Sturmian bounds for H₆⁵⁺ as a piece of the square lattice

Nuclei 1–6, each of charge 1, are fixed in the xy plane at (0,0), (0,1), (0,2), (1,0), (1,2) and (2,2), in units of 1.5. An electron in ℝ³, at distances r₁, …, r₆ from them, has H = −½Δ − 1/r₁ − … − 1/r₆ in atomic units. We enclose its ground energy E.

Bounds are rounded outwards (lower ones down, upper ones up), and the ratios Mv/v up for E's lower bound and down for its upper one. Gaps and percentages of −E come from the printed bounds.

The point group is Cs, and no two sites are equivalent. The table gives the distances Rᵢⱼ, the potential of the other charges Zⱼ, and ⟨H⟩ (rounded up) in each nucleus's own 1s orbital. Distances, overlaps and matrices are shown rounded, but used unrounded.
site | to 1 | to 2 | to 3 | to 4 | to 5 | to 6 | Σ Zⱼ/Rᵢⱼ | 1s energy
1 | 0 | 1.5 | 3 | 1.5 | 3.35 | 4.24 | 2.20 | −2.52
2 | 1.5 | 0 | 1.5 | 2.12 | 2.12 | 3.35 | 2.57 | −2.86
3 | 3 | 1.5 | 0 | 3.35 | 1.5 | 3 | 2.30 | −2.62
4 | 1.5 | 2.12 | 3.35 | 0 | 3 | 3.35 | 2.07 | −2.45
5 | 3.35 | 2.12 | 1.5 | 3 | 0 | 1.5 | 2.44 | −2.74
6 | 4.24 | 3.35 | 3 | 3.35 | 1.5 | 0 | 1.83 | −2.24
Site 2 gives E ≤ −2.86, and merging all 6 units of charge gives E ≥ −18.

In the inner product of −½Δ + k²/2, k/rᵢ = Σₙ Pᵢₙ/n, where Pᵢₙ projects on the n² Sturmians of shell n about site i (hydrogen orbitals, all with exponent k). So H ≥ −k²/2 exactly when K = Σ ZᵢPᵢₙ/n is at most k (Birman–Schwinger). Past shell N, replacing 1/n by 1/(N+1) raises K and gives a lower bound on E, while replacing it by 0 gives an upper bound. As Σₙ Pᵢₙ = 1, either leaves a finite matrix.

For N = 1, K ≤ 3 + ½Σ ZᵢPᵢ₁, and that sum's nonzero eigenvalues are those of Mᵢⱼ = S(Rᵢⱼ)Zⱼ, with the overlap S(R) = (1+kR)e^(−kR). For a positive v, the top one lies between the least and greatest (Mv)ᵢ/vᵢ (Collatz–Wielandt). At k = 3.6, S(1.5) = 0.029, S(2.12) = 0.0042 and the rest are under 0.0005. Here are M and a v:
M | 1 | 2 | 3 | 4 | 5 | 6 | v | Mv/v
1 | 1 | 0.029 | <0.001 | 0.029 | <0.001 | <0.001 | 1 | 1.059
2 | 0.029 | 1 | 0.029 | 0.004 | 0.004 | <0.001 | 1 | 1.067
3 | <0.001 | 0.029 | 1 | <0.001 | 0.029 | <0.001 | 1 | 1.059
4 | 0.029 | 0.004 | <0.001 | 1 | <0.001 | <0.001 | 1 | 1.034
5 | <0.001 | 0.004 | 0.029 | <0.001 | 1 | 0.029 | 1 | 1.063
6 | <0.001 | <0.001 | <0.001 | <0.001 | 0.029 | 1 | 1 | 1.030
So K ≤ 3 + 1.067/2 ≤ 3.6, and E ≥ −6.48.
For the upper bound, K ≥ Σ ZᵢPᵢ₁. At k = 1.65, S(1.5) = 0.292, S(2.12) = 0.136, S(3) = 0.042, S(3.35) = 0.026 and S(4.24) = 0.0073. Here are M and a v:
M | 1 | 2 | 3 | 4 | 5 | 6 | v | Mv/v
1 | 1 | 0.292 | 0.042 | 0.292 | 0.026 | 0.007 | 4 | 1.656
2 | 0.292 | 1 | 0.292 | 0.136 | 0.136 | 0.026 | 5 | 1.668
3 | 0.042 | 0.292 | 1 | 0.026 | 0.292 | 0.042 | 4 | 1.740
4 | 0.292 | 0.136 | 0.026 | 1 | 0.042 | 0.026 | 3 | 1.724
5 | 0.026 | 0.136 | 0.292 | 0.042 | 1 | 0.292 | 4 | 1.665
6 | 0.007 | 0.026 | 0.042 | 0.026 | 0.292 | 1 | 2 | 1.787
So K reaches 1.656 ≥ 1.65, and E ≤ −1.36125.

More shells, with k tuned, give these bounds in interval arithmetic. Only functions invariant under Cs are needed, as the ground state is positive.
N | functions | tail 6/(N+1) | lower | upper | gap/(−E) | time
1 | 6 | 3 | −6.24 | −1.39 | 153% | 40 ms
2 | 24 | 2 | −3.97 | −2.04 | 61% | 30 ms
3 | 60 | 3/2 | −3.40 | −2.58 | 26% | 40 ms
4 | 120 | 6/5 | −3.25 | −2.91 | 11% | 50 ms
6 | 336 | 6/7 | −3.187 | −3.129 | 1.8% | 0.1 s
8 | 720 | 2/3 | −3.177 | −3.156 | 0.66% | 0.5 s
11 | 1716 | 1/2 | −3.1727 | −3.1648 | 0.25% | 4.7 s
From N = 6 to 11 the gap falls like N^−3.3. The upper bound passes site 2's −2.86 by N = 4. An uncertified Ritz calculation in 294 Gaussians gives −3.1698.

A cut only misprices the weight beyond it. Here, uncertified, are the N = 11 trial state's weights ⟨Pᵢₙ⟩ in percent, the Gaussians' ⟨1/rᵢ⟩ = −∂E/∂Zᵢ, and the same derivative of the N = 2 lower bound.
site | n=1 | 2 | 3 | 4 | 5 | 6 | n>6 | ⟨1/rᵢ⟩ | at N=2
1 | 9.7 | 19.7 | 26.2 | 21.6 | 12.6 | 5.5 | 4.7 | 0.587 | 1.10
2 | 36.7 | 33.4 | 19.9 | 6.6 | 1.7 | 0.7 | 1.0 | 0.971 | 1.36
3 | 19.0 | 31.0 | 28.2 | 13.3 | 5.0 | 1.7 | 1.8 | 0.760 | 1.21
4 | 5.3 | 13.9 | 25.7 | 27.5 | 16.8 | 5.7 | 5.1 | 0.507 | 0.930
5 | 17.7 | 24.3 | 26.7 | 18.4 | 7.8 | 2.4 | 2.7 | 0.710 | 1.10
6 | 1.6 | 6.1 | 16.2 | 25.3 | 24.7 | 14.8 | 11.3 | 0.390 | 0.834
So ⟨−½Δ⟩ ≈ −3.170 + 0.587 + 0.971 + 0.760 + 0.507 + 0.710 + 0.390 ≈ 0.76. Cutting only some sites from 8 shells to 2 drops the lower bound from −3.177 to −3.372 for {6} (6.2% of −E), −3.309 for {4} (4.2%), −3.295 for {1} (3.7%), −3.256 for {5} (2.5%), −3.232 for {3} (1.7%) and −3.203 for {2} (0.82%).

Taking one nucleus away, with the others fixed, releases its repulsion less the rise in E:
removed | N | new E | repulsion lost | net energy released
1 | 10 | [−2.7198, −2.7113] | [2.2005, 2.2006] | [1.739, 1.756]
2 | 10 | [−2.464, −2.452] | [2.5742, 2.5743] | [1.853, 1.874]
3 | 10 | [−2.598, −2.587] | [2.2981, 2.2982] | [1.712, 1.732]
4 | 12 | [−2.7404, −2.7350] | [2.0676, 2.0677] | [1.629, 1.644]
5 | 10 | [−2.648, −2.637] | [2.4362, 2.4363] | [1.900, 1.920]
6 | 12 | [−2.8197, −2.8151] | [1.8319, 1.8320] | [1.474, 1.487]
Losing nucleus 5 provably releases most among these.